Local energies for the spin-1/2 XXZ model on a graph of six sites and seven bonds

The bonds ⟨ij⟩ are 1–2, 2–3, 2–4, 3–4, 3–5, 4–5, 4–6. H = Σ J [Δ SᵢᶻSⱼᶻ − SᵢˣSⱼˣ − SᵢʸSⱼʸ], in the sector whose total Sᶻ is N below its maximum. Enclose the lowest eigenvalue E₀ for
  (a) N = 3; J = 4; Δ = −2
  (b) N = 3; J = 4; Δ = 1

Bounds are rounded outwards (lower ones down, upper ones up). Percentages come from the rounded numbers as printed.

(a) No off-diagonal element is positive, so by Perron–Frobenius some ground state is nonnegative and has every symmetry. Up to flipping all spins, the amplitudes (with their weights) are ψ₁ on ↓↓↓↑↑↑ (2), ψ₂ on ↓↓↑↓↑↑ (2), ψ₃ on ↓↓↑↑↓↑ (2), ψ₄ on ↓↓↑↑↑↓ (2), ψ₅ on ↓↑↓↓↑↑ (2), ψ₆ on ↓↑↓↑↓↑ (2), ψ₇ on ↓↑↓↑↑↓ (2), ψ₈ on ↓↑↑↓↓↑ (2), ψ₉ on ↓↑↑↓↑↓ (2), ψ₁₀ on ↓↑↑↑↓↓ (2). The weight w counts the configurations that share an amplitude. H is symmetric for the squared norm Σ wψ², and ⟨H⟩ = Σ wψ(Hψ)/Σ wψ². On the amplitudes, H acts as
  (Hψ)₁ = −2ψ₁ − 2ψ₂ − 2ψ₃ − 2ψ₅
  (Hψ)₂ = −2ψ₁ + 2ψ₂ − 2ψ₃ − 2ψ₄ − 2ψ₅
  (Hψ)₃ = −2ψ₁ − 2ψ₂ + 2ψ₃ − 2ψ₆ − 2ψ₈
  (Hψ)₄ = −2ψ₂ − 2ψ₄ − 2ψ₇ − 2ψ₉
  (Hψ)₅ = −2ψ₁ − 2ψ₂ + 10ψ₅ − 2ψ₆ − 2ψ₇ − 2ψ₈ − 2ψ₁₀
  (Hψ)₆ = −2ψ₃ − 2ψ₅ + 2ψ₆ − 2ψ₈ − 2ψ₉
  (Hψ)₇ = −2ψ₄ − 2ψ₅ + 6ψ₇ − 2ψ₈ − 2ψ₉ − 2ψ₁₀
  (Hψ)₈ = −2ψ₃ − 2ψ₅ − 2ψ₆ − 2ψ₇ + 6ψ₈ − 2ψ₁₀
  (Hψ)₉ = −2ψ₄ − 2ψ₆ − 2ψ₇ + 2ψ₉ − 2ψ₁₀
  (Hψ)₁₀ = −2ψ₅ − 2ψ₇ − 2ψ₈ − 2ψ₉ + 2ψ₁₀
The row sums are −8, −6, −6, −8, −2, −6, −4, −4, −6, −6, so E₀ ≥ −8 (Gershgorin).

For any positive ψ, the lowest level is a weighted average of the entry-by-entry ratios Hψ/ψ, as the overlap of ψ with that nonnegative ground state shows. So the least ratio is a lower bound (Barta), while ⟨H⟩ is an upper bound. ψ = (5, 4, 4, 5, 3, 4, 3, 3, 4, 3) gives Hψ = (−32, −26, −24, −32, −14, −20, −18, −16, −22, −20), with ratios of about −6.4, −6.5, −6, −6.4, −4.67, −5, −6, −5.33, −5.5, −6.67. The least gives E₀ ≥ −20/3 ≥ −6.6667, and ⟨H⟩ = (−320 − 208 − 192 − 320 − 84 − 160 − 108 − 96 − 176 − 120)/(50 + 32 + 32 + 50 + 18 + 32 + 18 + 18 + 32 + 18) = −446/75 ≤ −5.9466.

ψ = (20, 16, 15, 20, 10, 12, 11, 10, 14, 11) gives Hψ = (−122, −98, −86, −122, −60, −74, −64, −58, −80, −68), with ratios of about −6.1, −6.125, −5.73, −6.1, −6, −6.17, −5.82, −5.8, −5.71, −6.18. The least gives E₀ ≥ −68/11 ≥ −6.1819, and ⟨H⟩ = (−4880 − 3136 − 2580 − 4880 − 1200 − 1776 − 1408 − 1160 − 2240 − 1496)/(800 + 512 + 450 + 800 + 200 + 288 + 242 + 200 + 392 + 242) = −6.

Hence −6.1819 ≤ E₀ ≤ −6, a gap of 4.5% of the trial energy's depth below the best unsymmetrized configuration (at −2). Numerically (uncertified) E₀ ≈ −6.0033, so the lower bound has 98% of the slack.

(b) Now
  (Hψ)₁ = ψ₁ − 2ψ₂ − 2ψ₃ − 2ψ₅
  (Hψ)₂ = −2ψ₁ − ψ₂ − 2ψ₃ − 2ψ₄ − 2ψ₅
  (Hψ)₃ = −2ψ₁ − 2ψ₂ − ψ₃ − 2ψ₆ − 2ψ₈
  (Hψ)₄ = −2ψ₂ + ψ₄ − 2ψ₇ − 2ψ₉
  (Hψ)₅ = −2ψ₁ − 2ψ₂ − 5ψ₅ − 2ψ₆ − 2ψ₇ − 2ψ₈ − 2ψ₁₀
  (Hψ)₆ = −2ψ₃ − 2ψ₅ − ψ₆ − 2ψ₈ − 2ψ₉
  (Hψ)₇ = −2ψ₄ − 2ψ₅ − 3ψ₇ − 2ψ₈ − 2ψ₉ − 2ψ₁₀
  (Hψ)₈ = −2ψ₃ − 2ψ₅ − 2ψ₆ − 2ψ₇ − 3ψ₈ − 2ψ₁₀
  (Hψ)₉ = −2ψ₄ − 2ψ₆ − 2ψ₇ − ψ₉ − 2ψ₁₀
  (Hψ)₁₀ = −2ψ₅ − 2ψ₇ − 2ψ₈ − 2ψ₉ − ψ₁₀
The row sums are −5, −9, −9, −5, −17, −9, −13, −13, −9, −9, so E₀ ≥ −17.

ψ = (2, 2, 2, 2, 5, 3, 4, 4, 3, 3) gives Hψ = (−16, −24, −24, −16, −61, −31, −46, −46, −27, −35), with ratios of about −8, −12, −12, −8, −12.2, −10.33, −11.5, −11.5, −9, −11.67. The least gives E₀ ≥ −61/5 = −12.2, and ⟨H⟩ = (−64 − 96 − 96 − 64 − 610 − 186 − 368 − 368 − 162 − 210)/(8 + 8 + 8 + 8 + 50 + 18 + 32 + 32 + 18 + 18) = −11.12.

ψ = (6, 8, 8, 5, 20, 10, 14, 15, 8, 11) gives Hψ = (−66, −86, −86, −55, −228, −112, −160, −171, −88, −125), with ratios of about −11, −10.75, −10.75, −11, −11.4, −11.2, −11.43, −11.4, −11, −11.36. The least gives E₀ ≥ −80/7 ≥ −11.4286, and ⟨H⟩ = (−792 − 1376 − 1376 − 550 − 9120 − 2240 − 4480 − 5130 − 1408 − 2750)/(72 + 128 + 128 + 50 + 800 + 200 + 392 + 450 + 128 + 242) ≤ −11.2826.

Hence −11.4286 ≤ E₀ ≤ −11.2826, a gap of 2.3% of the trial energy's depth below the best unsymmetrized configuration (at −5). Numerically E₀ ≈ −11.2888, so the lower bound has 96% of the slack.